Blume–Capel model on the rectangular lattice, with J₁, J₂, J₃, J₅, h and D

The infinite rectangular lattice consists of the integer points (x, y), with metric R² = x² + 2y². Each site has a spin S = 0 or ±1, and H = Σ J SᵢSⱼ + Σ D Sᵢ² − Σ h Sᵢ, counting each pair once, with couplings labelled by symmetry class.

class | R² | example | pairs per site
1 | 1 | (0,0) to (1,0) | 1
2 | 2 | (0,0) to (0,1) | 1
3 | 3 | (0,0) to (1,1) | 2
5 | 6 | (0,0) to (2,1) | 2

Bound the ground-state energy per site, E₀, for (J₁, J₂, J₃, J₅, h, D) = (20, 4, −13, −10, 4, 25), (20, 11, 10, 1, 75, 24), (4, 1, 2, 1, 18, 1), (8, 2, −2, −3, 10, −1), (8, 6, 5, 3, 25, 12), (4, 4, 2, −1, 2, 6) and (8, 2, −1, −2, 9, 5).

With spatial averages M = ⟨S⟩, Q = ⟨S²⟩ and C = ⟨SᵢSⱼ⟩, the energy per site is E = J₁C₁ + J₂C₂ + 2J₃C₃ + 2J₅C₅ − hM + DQ. An inequality that holds in every state of a small cluster can be averaged over all the cluster's symmetry images. That makes it a linear constraint on these moments in any configuration, periodic or not. Below, a, b, c, … are the values on a cluster's sites, in order, and brackets give the classes of their pairs. Each step adds a constraint that the last optimum violates, and minimizes E again. The steps were picked from a wider search, with the final certificate known.

For (20, 4, −13, −10, 4, 25), E = −4M + 25Q + 20C₁ + 4C₂ − 26C₃ − 20C₅. Term by term, E ≥ −74 at the moments (M, Q, C₁, C₂, C₃, C₅) = (1, 0, −1, −1, 1, 1).
On the site a (0,0), the integer N = a has ⟨N⟩ = M and ⟨N²⟩ = Q, so N(N−1) ≥ 0 gives L₁ = −M + Q ≥ 0. It was −1 at the last optimum; now linear programming gives E ≥ −70 at (0, 0, −1, −1, 1, 1).
On (0,0), (2,1) [in class 5], (a−b)(a−b−1) ≥ 0 gives L₂ = Q − C₅ ≥ 0. It was −1; now E ≥ −50 at (0, 0, −1, −1, 1, 0).
On (0,0), (0,1) [in class 2], (a+b)(a+b−1) ≥ 0 gives L₃ = −M + Q + C₂ ≥ 0. It was −1; now E ≥ −46 at (0, 0, −1, 0, 1, 0).
On (0,0), (1,0) [in class 1], (a+b)(a+b+1) ≥ 0 gives L₄ = M + Q + C₁ ≥ 0. It was −1; now E ≥ −91/2 at (1/2, 1/2, −1, 0, 1, 1/2).
On the sites of L₄, (a+b)(a+b−1) ≥ 0 gives L₅ = −M + Q + C₁ ≥ 0. It was −1; now E ≥ −45 at (0, 1, −1, −1, 1, 1).
On the triangle a (0,0), b (1,0), c (2,1) [ab in class 1; bc in 3; ac in 5], (a+b−c)(a+b−c−1) ≥ 0 gives L₆ = −M + 3Q + 2C₁ − 2C₃ − 2C₅ ≥ 0. It was −3; now E ≥ −21 at (−1, 1, 0, −1, 1, 1).
On the sites of L₃, (a+b)(a+b+1) ≥ 0 gives L₇ = M + Q + C₂ ≥ 0. It was −1; now E ≥ −17 at (−1, 1, 0, 0, 1, 1).
On the sites of L₆, b² + c² + ab − ac − 2bc ≥ 0 in all 3³ states, so L₈ = 2Q + C₁ − 2C₃ − C₅ ≥ 0. It was −1; now E ≥ −12 at (0, 1, −1, −1, 1/2, 0).
On the sites of L₆, ab − ac − bc ≥ −1 in all 3³ states, so L₉ = 1 + C₁ − C₃ − C₅ ≥ 0. It was −1/2; now E ≥ −8 at (0, 2/3, −2/3, −2/3, 1/3, 0).
The certificate is E + 8 = (5/2)L₃ + 3L₆ + (3/2)L₇ + 6L₈ + 8L₉, in which no term is negative. From above, a search of periodic cells suggests S = −1 where 2x + 3y ≡ 0, 1 mod 6; S = +1 for 3, 4; otherwise S = 0 (6-site cell). Per cell SᵢSⱼ sums to −2 over 6, −4 over 6, 4 over 12 and 4 over 12 pairs, and the moments are (0, 2/3, −1/3, −2/3, 1/3, 1/3), so E₀ = −8.
Relative to the ordering energy (a uniformly random configuration’s energy minus this one’s), 50/3 + 8 = 74/3, the gap went 268%, 251%, 170%, 154%, 152%, 150%, 53%, 36%, 16%, 0, and dropping one constraint reopens it to 5.1% (L₃), 6.1% (L₆), 3.5% (L₇), 16% (L₈) or 16% (L₉). The simpler choice of S = −1 where x + y ≡ 0 mod 2; otherwise S = +1 (2-site cell) has moments (0, 1, −1, −1, 1, −1), so the certificate's nonzero term is L₆ = 1, and it lies 3·1 = 3 above the lower bound.

For (20, 11, 10, 1, 75, 24), E = −75M + 24Q + 20C₁ + 11C₂ + 20C₃ + 2C₅. With L₁ to L₉, E ≥ −73 at (1, 1, 0, 0, −1, −1).
On (0,0), (1,1) [in class 3], −a − b + ab ≥ −1 in all 3² states, so L₁₀ = 1 − 2M + C₃ ≥ 0. It was −2; now E ≥ −33 at (1, 1, 0, 0, 1, −1).
On the sites of L₄, −a − b + ab ≥ −1 in all 3² states, so L₁₁ = 1 − 2M + C₁ ≥ 0. It was −1; now E ≥ −29 at (0, 1, −1, −1, −1, −1).
On (0,0), (1,0), (0,1) [ab in 1; ac in 2; bc in 3], (a+b+c−1)(a+b+c−2) ≥ 0 gives L₁₂ = 2 − 9M + 3Q + 2C₁ + 2C₂ + 2C₃ ≥ 0. It was −1; now E ≥ −47/2 at (0, 1, −1, −1/2, −1, −1).
On the sites of L₆, (a+b+c−1)(a+b+c−2) ≥ 0 gives L₁₃ = 2 − 9M + 3Q + 2C₁ + 2C₃ + 2C₅ ≥ 0. It was −1; now E ≥ −45/2 at (0, 1, −1, −1/2, −1, −1/2).
On the sites of L₁₂, −3a − 5b − 3c + a² + 3b² + c² + 4ab + 2ac + 4bc ≥ −2 in all 3³ states, so L₁₄ = 2 − 11M + 5Q + 4C₁ + 2C₂ + 4C₃ ≥ 0. It was −2; now E ≥ −19 at (1/2, 1/2, 0, 1/2, 0, 1/2).
The certificate is E + 19 = (1/2)L₁ + 3L₁₀ + 3L₁₁ + (7/2)L₁₂ + L₁₃ + 2L₁₄. Take S = +1 where x ≡ 0 mod 2; otherwise S = 0 (2-site cell). Per cell SᵢSⱼ sums to 0 over 2, 1 over 2, 0 over 4 and 2 over 4 pairs, which matches the optimum, so E₀ = −19.
Relative to the ordering energy, 16 + 19 = 35, the gap went 154%, 40%, 29%, 13%, 10%, 0, and dropping one constraint reopens it to 9.4% (L₁₀), 3.6% (L₁₁), 8.0% (L₁₂), 8.6% (L₁₃) or 10% (L₁₄). Dropping just L₁ costs nothing. For general couplings the multipliers are (h + 3D − 2J₁ − 5J₂ − 4J₃ − 10J₅)/4 on L₁, (4J₃ + h − 2J₁ − 3J₂ − 6J₅ − D)/4 on L₁₀, (2J₁ − 3J₂ − 4J₃ − 6J₅ + h − D)/4 on L₁₁, (5J₂ + 2J₅ + h − 2J₁ − 4J₃ − D)/8 on L₁₂, J₅ on L₁₃ and (2J₁ − J₂ + 4J₃ − 2J₅ − h + D)/8 on L₁₄. Varying h alone, the proof holds for 73 ≤ h ≤ 91.

For (4, 1, 2, 1, 18, 1), E = −18M + Q + 4C₁ + C₂ + 4C₃ + 2C₅. With L₁ to L₁₄, E ≥ −9 at (1, 1, 1, 0, 1, 0).
On the sites of L₂, −a − b + ab ≥ −1 in all 3² states, so L₁₅ = 1 − 2M + C₅ ≥ 0. It was −1; now E ≥ −26/3 at (1/3, 1, −1/3, −1/3, −1/3, −1/3).
On the parallelogram a (−1,0), b (0,0), c (0,1), d (1,1) [ab, cd in 1; bc in 2; ac, bd in 3; ad in 5], N = a+b+c+d has ⟨N⟩ = 4M and ⟨N²⟩ = 4Q + 4C₁ + 2C₂ + 4C₃ + 2C₅, so (N−1)(N−2) ≥ 0 gives L₁₆ = 1 − 6M + 2Q + 2C₁ + C₂ + 2C₃ + C₅ ≥ 0. It was −1; now E ≥ −73/9 at (5/9, 1, 1/9, −2/9, 1/9, 1/9).
On the sites of L₃, −a − b + ab ≥ −1 in all 3² states, so L₁₇ = 1 − 2M + C₂ ≥ 0. It was −1/3; now E ≥ −8 at (1/2, 1, 0, 0, 0, 0).
The certificate is E + 8 = (8/3)L₁₀ + (8/3)L₁₁ + (4/3)L₁₅ + (2/3)L₁₆ + (1/3)L₁₇ + (1/3)(1 − Q). Take S = −1 where 2x + y ≡ 0 mod 4; otherwise S = +1 (4-site cell). Per cell SᵢSⱼ sums to 0 over 4, 0 over 4, 0 over 8 and 0 over 8 pairs, which matches the optimum, so E₀ = −8.
Relative to the ordering energy, 2/3 + 8 = 26/3, the gap went 12%, 7.7%, 1.3%, 0, and dropping one constraint reopens it to 23% (L₁₀), 16% (L₁₁), 5.1% (L₁₅), 7.7% (L₁₆) or 1.3% (L₁₇). As M = 1/2 − (1/3)L₁₀ − (1/3)L₁₁ − (1/6)L₁₅ + (1/6)L₁₆ − (1/6)L₁₇ + (1/3)(1 − Q), any configuration within ε of E₀ has 1/2 − (1/2)ε ≤ M ≤ 1/2 + ε.

For (8, 2, −2, −3, 10, −1), E = −10M − Q + 8C₁ + 2C₂ − 4C₃ − 6C₅. With L₁ to L₁₇, E ≥ −37/3 at (1/3, 1, −1/3, −1/3, −1/3, 1).
On the rectangle a (0,0), b (1,0), c (0,1), d (1,1) [ab, cd in 1; ac, bd in 2; ad, bc in 3], N = a+b+c+d has ⟨N⟩ = 4M and ⟨N²⟩ = 4Q + 4C₁ + 4C₂ + 4C₃, so (N−1)(N−2) ≥ 0 gives L₁₈ = 1 − 6M + 2Q + 2C₁ + 2C₂ + 2C₃ ≥ 0. It was −1; now E ≥ −12 at (1/2, 1, 0, 0, 0, 1).
The certificate is E + 12 = 6L₉ + (4/3)L₁₀ + (4/3)L₁₁ + (4/3)L₁₇ + (1/3)L₁₈ + (5/3)(1 − Q). Take S = −1 where x + 2y ≡ 0 mod 4; otherwise S = +1 (4-site cell). Per cell SᵢSⱼ sums to 0 over 4, 0 over 4, 0 over 8 and 8 over 8 pairs, which matches the optimum, so E₀ = −12.
Relative to the ordering energy, −2/3 + 12 = 34/3, the gap went 2.9%, 0, and dropping one constraint reopens it to 12% (L₉), 6.3% (L₁₁), 8.8% (L₁₇) or 2.9% (L₁₈). Dropping just L₁₀ costs nothing. For general couplings the multipliers are −2J₅ on L₉, (2J₃ + h − 2J₁ − 2J₂ − 6J₅)/3 on L₁₀, (J₁ − 2J₂ − 4J₃ + 6J₅ + h)/3 on L₁₁, (J₂ + h − 2J₁ − 4J₃)/3 on L₁₇, (2J₁ + 2J₂ + 4J₃ − h)/6 on L₁₈ and (2J₁ + 2J₂ + 4J₃ − h − 3D)/3 on (1 − Q). Varying h alone, the proof holds for 6 ≤ h ≤ 12. Above 12 the structure is beaten by S = +1 everywhere, with moments (1, 1, 1, 1, 1, 1).

For (8, 6, 5, 3, 25, 12), E = −25M + 12Q + 8C₁ + 6C₂ + 10C₃ + 6C₅. With L₁ to L₁₈, E ≥ −8 at (0, 0, 1, 0, −1, −1).
On the sites of L₁₀, (a+b)(a+b−1) ≥ 0 gives L₁₉ = −M + Q + C₃ ≥ 0. It was −1; now E ≥ −6 at (0, 0, 0, 0, 0, −1).
On the sites of L₂, (a+b)(a+b−1) ≥ 0 gives L₂₀ = −M + Q + C₅ ≥ 0. It was −1, but (0, 1, 1/2, −1, −1, −1) still reaches −6.
On the sites of L₆, −a − b − 2c + 2c² + ab + 2ac + 2bc ≥ −1 in all 3³ states, so L₂₁ = 1 − 4M + 2Q + C₁ + 2C₃ + 2C₅ ≥ 0. It was −1/2; now E ≥ −5 at (0, 1/2, 0, −1/2, −1/2, −1/2).
On the sites of L₁₈, N = a+b+c+d has ⟨N⟩ = 4M and ⟨N²⟩ = 4Q + 4C₁ + 4C₂ + 4C₃, so N(N−1) ≥ 0 gives L₂₂ = −M + Q + C₁ + C₂ + C₃ ≥ 0. It was −1/2; now E ≥ −17/4 at (1/4, 3/4, 1/2, −1/2, −1/2, −1/2).
The certificate is E + 17/4 = (1/4)L₃ + 2L₁₀ + (9/4)L₁₆ + (15/4)L₂₀ + (7/2)L₂₂. Take S = −1 where 2x + y ≡ 0 mod 4; S = 0 for 2; otherwise S = +1 (4-site cell). Per cell SᵢSⱼ sums to 2 over 4, −2 over 4, −4 over 8 and −4 over 8 pairs, which matches the optimum, so E₀ = −17/4.
Relative to the ordering energy, 8 + 17/4 = 49/4, the gap went 31%, 14%, 14%, 6.1%, 0, and dropping one constraint reopens it to 6.1% (L₂₂). Dropping just L₃, L₁₀, L₁₆ or L₂₀ costs nothing. The simpler choice of S = −1 where y ≡ 0 mod 2; otherwise S = +1 (2-site cell) has moments (0, 1, 1, −1, −1, −1), so the certificate's nonzero term is L₁₆ = 1, and it lies (9/4)·1 = 9/4 above the lower bound.

For (4, 4, 2, −1, 2, 6), E = −2M + 6Q + 4C₁ + 4C₂ + 4C₃ − 2C₅. With L₁ to L₂₂, E ≥ −4/3 at (−2/3, 1, −1/3, −1/3, −1, 1).
On the sites of L₁₂, (a+b+c)(a+b+c+1) ≥ 0 gives L₂₃ = 3M + 3Q + 2C₁ + 2C₂ + 2C₃ ≥ 0. It was −7/3; now E ≥ −2/5 at (−1/5, 1, −4/5, 2/5, −4/5, 1).
On the sites of L₁₂, ab + ac + bc ≥ −1 in all 3³ states, so L₂₄ = 1 + C₁ + C₂ + C₃ ≥ 0. It was −1/5; now E ≥ −1/3 at (−1/6, 5/6, −2/3, 1/6, −1/2, 5/6).
On the sites of L₁₈, N = a+b+c+d has ⟨N⟩ = 4M and ⟨N²⟩ = 4Q + 4C₁ + 4C₂ + 4C₃, so N(N+1) ≥ 0 gives L₂₅ = M + Q + C₁ + C₂ + C₃ ≥ 0. It was −1/3; now E ≥ 0 at (0, 0, 0, 0, 0, 0).
The certificate is E = 2L₂ + 3L₂₂ + L₂₅. Take S = −1 where x ≡ 0 mod 2; otherwise S = +1 (2-site cell). Per cell SᵢSⱼ sums to −2 over 2, 2 over 2, −4 over 4 and 4 over 4 pairs, and the moments are (0, 1, −1, 1, −1, 1), so E₀ = 0.
Relative to the ordering energy, 4, the gap went 33%, 10%, 8.3%, 0, and dropping one constraint reopens it to 36% (L₂), 19% (L₂₂) or 8.3% (L₂₅). The simpler choice of S = +1 everywhere has moments (1, 1, 1, 1, 1, 1), so the certificate's nonzero terms are L₂₂ = 3 and L₂₅ = 5, and it lies 3·3 + 5 = 14 above the lower bound.

For (8, 2, −1, −2, 9, 5), E = −9M + 5Q + 8C₁ + 2C₂ − 2C₃ − 4C₅. With L₁ to L₂₅, E ≥ −9/2 at (1/4, 3/4, −1/2, −1/2, 1/2, 0).
On a (−1,0), b (0,0), c (1,0), d (2,0), e (3,0), f (−1,1), g (0,1), k (1,1), l (2,1), m (3,1), add these lines, whose means follow the arrows:
  −3(a + e + f + m) − 6(b + c + d + g + k + l) → −48M
  4(b² + c² + d² + g² + k² + l²) → 24Q
  8(bc + cd + gk + kl) + 4(ab + de + fg + lm) → 48C₁
  2(bg + ck + dl) + af + em → 8C₂
  −4(bk + cg + cl + dk) → −16C₃
  −2(ak + cf + cm + ek) − 8(bl + dg) → −24C₅
Over 3¹⁰ states the least sum is −24, so L₂₆ = 3 − 6M + 3Q + 6C₁ + C₂ − 2C₃ − 3C₅ ≥ 0. It was −3/4; now E ≥ −15/4 at (1/4, 3/4, −1/8, −1/2, 1/8, 3/4).
On the parallelogram a (−1,0), b (0,0), c (1,1), d (2,1), add:
  −(a + d) → −2M
  a² + b² + c² + d² → 4Q
  2(ab + cd) → 4C₁
  −3bc → −3C₃
  −2(ac + bd) → −4C₅
Over 3⁴ states the least sum is −1, so L₂₇ = 1 − 2M + 4Q + 4C₁ − 3C₃ − 4C₅ ≥ 0. It was −3/8; now E ≥ −48/13 at (1/4, 33/52, −7/26, −5/13, 7/26, 15/52).
On a cluster of 8 sites, optimized weights (not listed), checked on all 3⁸ states, give L₂₈ = 8 − 35M + 15Q + 20C₁ + 12C₂ + 7C₃ − 4C₅ ≥ 0. It was −1/2; now E ≥ −11/3 at (1/3, 2/3, −1/6, −1/3, 1/3, 1/3).
The certificate is E + 11/3 = (2/13)L₃ + (1/39)L₆ + (5/39)L₁₈ + (38/39)L₂₆ + (8/39)L₂₇ + (2/39)L₂₈. Take S = −1 where 2x + 3y ≡ 0 mod 6; S = 0 for 1, 5; otherwise S = +1 (6-site cell). Per cell SᵢSⱼ sums to −1 over 6, −2 over 6, 4 over 12 and 4 over 12 pairs, which matches the optimum, so E₀ = −11/3.
Relative to the ordering energy, 10/3 + 11/3 = 7, the gap went 12%, 1.2%, 0.37%, 0, and dropping one constraint reopens it to 0.049% (L₆), 0.049% (L₁₈), 7.1% (L₂₆), 1.1% (L₂₇) or 0.37% (L₂₈). Dropping just L₃ costs nothing. As Q = 2/3 − (4/13)L₃ + (61/78)L₆ − (7/78)L₁₈ − (11/39)L₂₆ − (19/78)L₂₇ + (5/78)L₂₈, any configuration within ε of E₀ has 2/3 − 2ε ≤ Q ≤ 2/3 + (61/2)ε.

The searches whose results were kept took 2 s.